Onsager's lower bound for Fe¹⁴⁺

Fe¹⁴⁺ (magnesium-like iron) has 12 electrons and a fixed nucleus, with H = Σᵢ(−½∇ᵢ² − 26/rᵢ) + W (continuum, nonrelativistic, atomic units), where W sums 1/rᵢⱼ over 66 pairs. Bound its lowest energy E by replacing W with a one-electron potential.

Bounds are rounded outwards (lower ones down, upper ones up). Gaps and percentages come from the printed numbers.

The Hartree–Fock determinant [Ne] 3s² ¹S gives E ≤ −1174.0. Its repulsion, 230.9, is a spherical Hartree energy of 273.1 less X = 42.2 for exchange and self-interaction. Dropping W leaves hydrogenic shells with 2, 8 and 2 electrons, so E ≥ −26²(2/2 + 8/8 + 2/18) ≥ −1427.2.

Smear each electron into a unit cloud ∝ exp(−|x − xᵢ|²/s²). By Newton's theorem two clouds repel by at most 1/rᵢⱼ, and the 12 clouds minus any screening charge σ have positive Coulomb energy, a square that we drop. If σ is a sum of Gaussians with charges q and radii a,

W ≥ Σᵢu(rᵢ) − D,  u(r) = Σq erf(r/√(a² + s²))/r − 1/(√(2π)s),  D = ΣΣqq′/√(π(a² + a′²)).

The electrons are now independent, so E is at least the sum of the 12 lowest levels of −½∇² − 26/r + u, less D. One Gaussian, with q = 10.8, a = 0.2 and s = 0.094, makes u = 10.8 erf(r/√0.048836)/r − 1/(0.094√(2π)) and D = 10.8²/(0.2√(2π)) ≤ 232.67. Sturm counts bound the levels from below, per electron: 1s² −288.68, 2s² −49.48, 2p⁶ −46.15, 3s² −20.90, so E ≥ −995.02 − 232.67 ≥ −1227.7.

Mean radii run from 0.059 to 0.69, so let each electron take, at each r, the allowed s that makes u largest. Each row refits the parameters (the first four rows start from the later ones), and its gap is measured from −1174.0.

Gaussians in σ | total charge | allowed widths | E ≥ | gap | gap/X | seconds
1 | 10.8 | 0.094 | −1227.7 | 53.7 | 1.27 | 0.5
3 | 12 | 0.091 | −1225.4 | 51.4 | 1.22 | 0.4
3 | 11.9 | 0.065, 0.14 | −1216.9 | 42.9 | 1.02 | 0.4
3 | 12 | 0.054, 0.1, 0.22 | −1213.6 | 39.6 | 0.938 | 0.5
1 | 10.4 | all | −1216.8 | 42.8 | 1.01 | 0.3
2 | 11.4 | all | −1211.1 | 37.1 | 0.879 | 0.4
3 | 11.9 | all | −1210.4 | 36.4 | 0.863 | 1

Of the first row's gap, more Gaussians alone remove 4.3%, free widths alone 20%, and both 32%.

With the single width 0.091, (q, a) = (1.5, 0.096), (7.4, 0.2), (3.1, 0.52) gives D ≤ 238.80 and, per electron, the lower bounds 1s² −287.03, 2s² −49.15, 2p⁶ −45.77, 3s² −19.79, so E ≥ −986.56 − 238.80 ≥ −1225.4.

The last row's (q, a) = (1.8, 0.061), (6.5, 0.19), (3.6, 0.51) gives D ≤ 248.95 (the unrounded sum of self-energies near 21.2, 88.7, 10.1 and cross terms near 66.2, 14.2, 48.5). At a few radii, with one term for each Gaussian and the smeared electron's self-energy last, adding the terms as rounded:

r | best s | u(r) | screened charge 26 − ru
0.05 | 0.047 | 23.1 + 36.7 + 7.9 − 8.5 = 59.2 | 23.0
0.1 | 0.063 | 16.1 + 33.8 + 7.8 − 6.3 = 51.4 | 20.9
0.2 | 0.10 | 8.9 + 26.4 + 7.4 − 4.0 = 38.7 | 18.3
0.5 | 0.24 | 3.58 + 12.73 + 5.69 − 1.66 = 20.34 | 15.8
1 | 0.50 | 1.79 + 6.45 + 3.43 − 0.80 = 10.87 | 15.1
2 | 1.0 | 0.90 + 3.23 + 1.78 − 0.40 = 5.51 | 15.0

Its lowest levels, beside those of the bare nucleus:

subshell | electrons | −26²/2n² | level ≥ | running sum
1s | 2 | −338 | −280.33 | −560.66
2s | 2 | −84.5 | −48.40 | −657.46
2p | 6 | −84.5 | −44.89 | −926.80
3s | 2 | −37.6 | −17.32 | −961.44

So E ≥ −961.44 − 248.95 ≥ −1210.4, and the gap of 36.4 is 3.1% of the upper bound's size and 16% of the repulsion. Deleting each Gaussian in turn, without refitting, costs 20, 94 and 11.

Evaluating each step in the determinant splits the gap (uncertified):

source | first row | last row
smearing | 26.7 | 16.9
square: clouds about their mean | 23.7 | 18.9
square: that mean minus σ | 2.4 | 0.1
the rest: orbital relaxation, mesh and rounding | 0.9 | 0.5

The hole energy, u minus the potential of σ, stands in for exchange. Per electron:

orbital | ⟨r⟩ | s there | exchange | hole energy | ratio
1s | 0.059 | 0.049 | −8.67 | −12.9 | 1.5
2s | 0.27 | 0.13 | −3.03 | −5.24 | 1.7
2p | 0.23 | 0.11 | −2.85 | −5.86 | 2.1
3s | 0.69 | 0.33 | −0.841 | −2.06 | 2.4

Summed over the determinant's electrons, hole energies overshoot exchange by 8.5, 22 and 2.4 in shells n = 1, 2 and 3. The gap is 2.2 times the 3s orbital's binding energy, 16.5.